Testing the harmonic approximation for a quadratic-plus-quartic potential in five dimensions

(a) A particle in five dimensions has H = −∇² + V with V = 9r⁴ + r²/4 (ħ²/2m = 1). E₀ is its lowest energy with angular momentum ℓ = 3. Let C be the estimate of E₀ from the harmonic approximation at the minimum of V. Prove or refute the claim E₀ ≥ C.
(b) As in (a), with V = 9r⁴ + r²/2.
(c) As in (a), with V = 9r⁴ + 9r².

Bounds are rounded outwards (lower ones down, upper ones up), and in the proof C is rounded towards E₀. Gaps and percentages come from the rounded numbers as printed.

(a) Writing ψ = r³Yf(r), with Y a spherical harmonic, makes f a radial function in 11 dimensions, with ∇²f = f″ + 10f′/r and weight r¹⁰.

V is least at r = 0, where V ≈ (1/4)r², an 11-dimensional oscillator. So C = 11(1/2) = 11/2 = 5.5.

For real W(r), integrating ‖f′ + Wf‖² by parts gives H = A†A + U, with A = d/dr + W and U = V + div W − W², where div W = W′ + 10W/r (it is enough to treat f that vanish near r = 0). As A†A ≥ 0, E₀ ≥ inf U, and a number lies under U if the difference can be written with no negative term. With W = ar, U = 9r⁴ + (1/4 − a²)r² + 11a, and inf U is largest near a = 4.64. For W = 5r,
  div W = 55 and W² = 25r²
  U = 9r⁴ − 99r²/4 + 55
  U − 303/8 = 9r⁴ − 99r²/4 + 137/8 = 9(r² − 11/8)² + 7/64 ≥ 0
so E₀ ≥ 303/8 > 37.87. That exceeds C, so the claim is true here.

Upper bound. The mean energy of any trial state is at least E₀. Take f = φ = r^(4/3) e^(−3r²), so that f′/φ = 4/(3r) − 6r. Averaging over the normalized φ², ⟨rⁿ⁺²⟩/⟨rⁿ⟩ = (3n + 41)/36, so ⟨1/r²⟩ = 36/35, ⟨r²⟩ = 41/36 and ⟨r⁴⟩ = 1927/1296. Then
  kinetic = ⟨36r² − 16 + 16/(9r²)⟩ = 41 − 16 + 64/35 = 939/35
  potential = ⟨9r⁴ + r²/4⟩ = 1927/144 + 41/144 = 41/3
and E₀ ≤ 939/35 + 41/3 = 4252/105 < 40.50.

So 37.87 ≤ E₀ ≤ 40.50, a gap of 6.5% of the height above the bottom of the well. Numerically (uncertified) E₀ ≈ 40.432. On the same scale the lower bound misses it by 6.3%, and the upper by 0.17%. C = 5.5 lies below the numerical E₀ by 86% of that scale.

(b) V is least at r = 0, where V ≈ (1/2)r², an 11-dimensional oscillator. So C = 11√(1/2) = 11√2/2 < 7.78.

With W = ar, U = 9r⁴ + (1/2 − a²)r² + 11a, and inf U is largest near a = 4.66. For W = 5r,
  div W = 55 and W² = 25r²
  U = 9r⁴ − 49r²/2 + 55
  U − 153/4 = 9r⁴ − 49r²/2 + 67/4 = 9(r² − 49/36)² + 11/144 ≥ 0
so E₀ ≥ 153/4 = 38.25. That exceeds C, so the claim is true here.

Upper bound. Take f = φ = r e^(−23r²/8), so that f′/φ = 1/r − 23r/4. Averaging over the normalized φ², ⟨rⁿ⁺²⟩/⟨rⁿ⟩ = 2(n + 13)/23, so ⟨1/r²⟩ = 23/22, ⟨r²⟩ = 26/23 and ⟨r⁴⟩ = 780/529. Then
  kinetic = ⟨529r²/16 − 23/2 + 1/r²⟩ = 299/8 − 23/2 + 23/22 = 2369/88
  potential = ⟨9r⁴ + r²/2⟩ = 7020/529 + 13/23 = 7319/529
and E₀ ≤ 2369/88 + 7319/529 < 40.76.

So 38.25 ≤ E₀ ≤ 40.76, a gap of 6.2% of the height above the bottom of the well. Numerically (uncertified) E₀ ≈ 40.715. On the same scale the lower bound misses it by 6.1%, and the upper by 0.11%. C ≈ 7.778 lies below the numerical E₀ by 81% of that scale.

(c) V is least at r = 0, where V ≈ 9r², an 11-dimensional oscillator. So C = 11·3 = 33.

With W = ar, U = 9r⁴ + (9 − a²)r² + 11a, and inf U is largest near a = 5.27. For W = 5r,
  div W = 55 and W² = 25r²
  U = 9r⁴ − 16r² + 55
  U − 431/9 = 9r⁴ − 16r² + 64/9 = 9(r² − 8/9)² ≥ 0
so E₀ ≥ 431/9 > 47.88. That exceeds C, so the claim is true here.

Upper bound. Take f = φ = √r·e^(−3r²), so that f′/φ = 1/(2r) − 6r. Averaging over the normalized φ², ⟨rⁿ⁺²⟩/⟨rⁿ⟩ = (n + 12)/12, so ⟨1/r²⟩ = 6/5, ⟨r²⟩ = 1 and ⟨r⁴⟩ = 7/6. Then
  kinetic = ⟨36r² − 6 + 1/(4r²)⟩ = 36 − 6 + 3/10 = 303/10
  potential = ⟨9r⁴ + 9r²⟩ = 21/2 + 9 = 39/2
and E₀ ≤ 303/10 + 39/2 = 249/5 = 49.8.

So 47.88 ≤ E₀ ≤ 49.80, a gap of 3.9% of the height above the bottom of the well. Numerically (uncertified) E₀ ≈ 49.767. On the same scale the lower bound misses it by 3.8%, and the upper by 0.066%. C = 33 lies below the numerical E₀ by 34% of that scale.